Temple and Lehmann bounds for a cored logarithmic potential in the s wave

In the continuum in three dimensions, H = −∇² + V(r) (ħ = 1, mass ½), with V(r) = 50 ln(1 + r²). Bound the lowest level E with ℓ = 0, using N-term polynomials in r times r e^(−3r) or in r² times r e^(−3r²) as reduced radial functions. Errors are relative to the kinetic energy.

Bounds are rounded outwards (lower ones down, upper ones up), and Temple's parameter ρ is rounded down. Errors and the gap come from the printed numbers.

Temple's bound, E ≥ ⟨H⟩ − σ²/(ρ − ⟨H⟩) with σ² = ⟨H²⟩ − ⟨H⟩², follows from (H − E)(H − ρ) ≥ 0. It needs a ρ above ⟨H⟩ and no higher than the rest of this sector's spectrum. Interval arithmetic shows V ≥ 90.523 − 0.00513216/sinh²(0.72r) − 90.196416 sech²(0.72r). That Pöschl–Teller potential, a constant plus α²s(s − 1)/sinh²(αr) − α²b(b + 1) sech²(αr) with α = 0.72, s = 0.99 and b = 12.7, adds −α²(b − s − 2n)² to that constant for n nodes. It therefore has its second level at 90.523 − (0.72·9.71)² ≈ 41.65, so take ρ = 41. For reference, node counting gives 19.55059546 < E < 19.55059547, with a kinetic energy near 9.03. The tables give the N-term Ritz upper bound, that state's variance and Temple bound, and Lehmann's lower bound. Brackets give errors from the middle of the node count's interval.

For u = r e^(−3r), Hu/u = 6/r − 9 + 50 ln(1 + r²). ⟨1/r⟩ = 3 and ⟨ln(1 + r²)⟩ ≈ 0.2546028, so ⟨H⟩ ≈ 21.7301. The square is 36/r² − 108/r + 81 + 2500 ln²(1 + r²) + 600 ln(1 + r²)/r − 900 ln(1 + r²), so ⟨H²⟩ ≈ 648.00 − 324.00 + 81.00 + 305.18 + 247.28 − 229.14 ≈ 728.3 and σ² ≈ 256.1. Temple subtracts 256.1/19.27 ≈ 13.29.
With u normalized and ru added, the matrices of 1, H and H² are S ≈ [[1, 0.5], [0.5, 0.333333]], H ≈ [[21.7301, 11.2817], [11.2817, 9.99317]] and G ≈ [[728.31, 246.677], [246.677, 390.766]]. From the unrounded entries, Ritz's equation is λ² − 71.4577λ + 1078.50 ≈ 0. Lehmann's bound, the best Temple bound in the span, is the root below ρ of det(G − ρH − λ(H − ρS)), here λ² − 212.658λ + 3067.20 ≈ 0.
N | Ritz | its σ² | its Temple bound | Lehmann
1 | 21.74 (24%) | 256 | 8.4 (123%) | 8.4 (123%)
2 | 21.66 (23%) | 309 | 5.6 (154%) | 15.56 (44%)
3 | 20.28 (8.1%) | 53.0 | 17.72 (20%) | 19.05 (5.5%)
4 | 19.663 (1.2%) | 22.9 | 18.58 (11%) | 19.25 (3.3%)
6 | 19.609 (0.65%) | 18.5 | 18.74 (9.0%) | 19.473 (0.86%)
8 | 19.5538 (0.035%) | 1.17 | 19.499 (0.57%) | 19.534 (0.18%)
At N = 8 (2.1 s), the Ritz state's innermost 1% of probability carries 68% of σ², and its outermost 1% carries 17%.

For u = r e^(−3r²), Hu/u = 18 − 36r² + 50 ln(1 + r²). ⟨r²⟩ = 1/4 = 0.25 and ⟨ln(1 + r²)⟩ ≈ 0.21134451, so ⟨H⟩ ≈ 19.5672255. The square is 324 − 1296r² + 1296r⁴ + 2500 ln²(1 + r²) + 1800 ln(1 + r²) − 3600r² ln(1 + r²), so ⟨H²⟩ ≈ 324.00000 − 324.00000 + 135.00000 + 167.53151 + 380.42012 − 299.33803 ≈ 383.61360 and σ² ≈ 0.73729. Temple subtracts 0.73729/21.433 ≈ 0.03440.
Adding r²u gives S ≈ [[1, 0.25], [0.25, 0.104167]], H ≈ [[19.5672, 4.90747], [4.90747, 2.98745]] and G ≈ [[383.614, 97.1905], [97.1905, 98.9882]]. From the unrounded entries, Ritz's equation is λ² − 61.72713λ + 824.9464 ≈ 0. Lehmann's is λ² − 68.07175λ + 948.2130 ≈ 0.
N | Ritz | its σ² | its Temple bound | Lehmann
1 | 19.5673 (0.18%) | 0.737 | 19.532 (0.21%) | 19.532 (0.21%)
2 | 19.567 (0.18%) | 0.721 | 19.533 (0.19%) | 19.536 (0.16%)
3 | 19.55072 (0.0014%) | 0.01054 | 19.55022 (0.0042%) | 19.55025 (0.0038%)
4 | 19.550671 (0.00084%) | 0.00632 | 19.55037 (0.0025%) | 19.55038 (0.0024%)
6 | 19.55059619 (8.0×10⁻⁶%) | 0.0000916 | 19.5505919 (0.000039%) | 19.5505920 (0.000038%)
At N = 6 (1.8 s), the Ritz state's innermost 1% of probability carries 5% of σ², and its outermost 1% carries 42%. The node count's ρ = 41.8 would take Lehmann's bound to 19.5505926 (0.000032%).

With ρ = 41, the tables give at best 19.5505920 ≤ E ≤ 19.55059619, a gap of 0.000046%.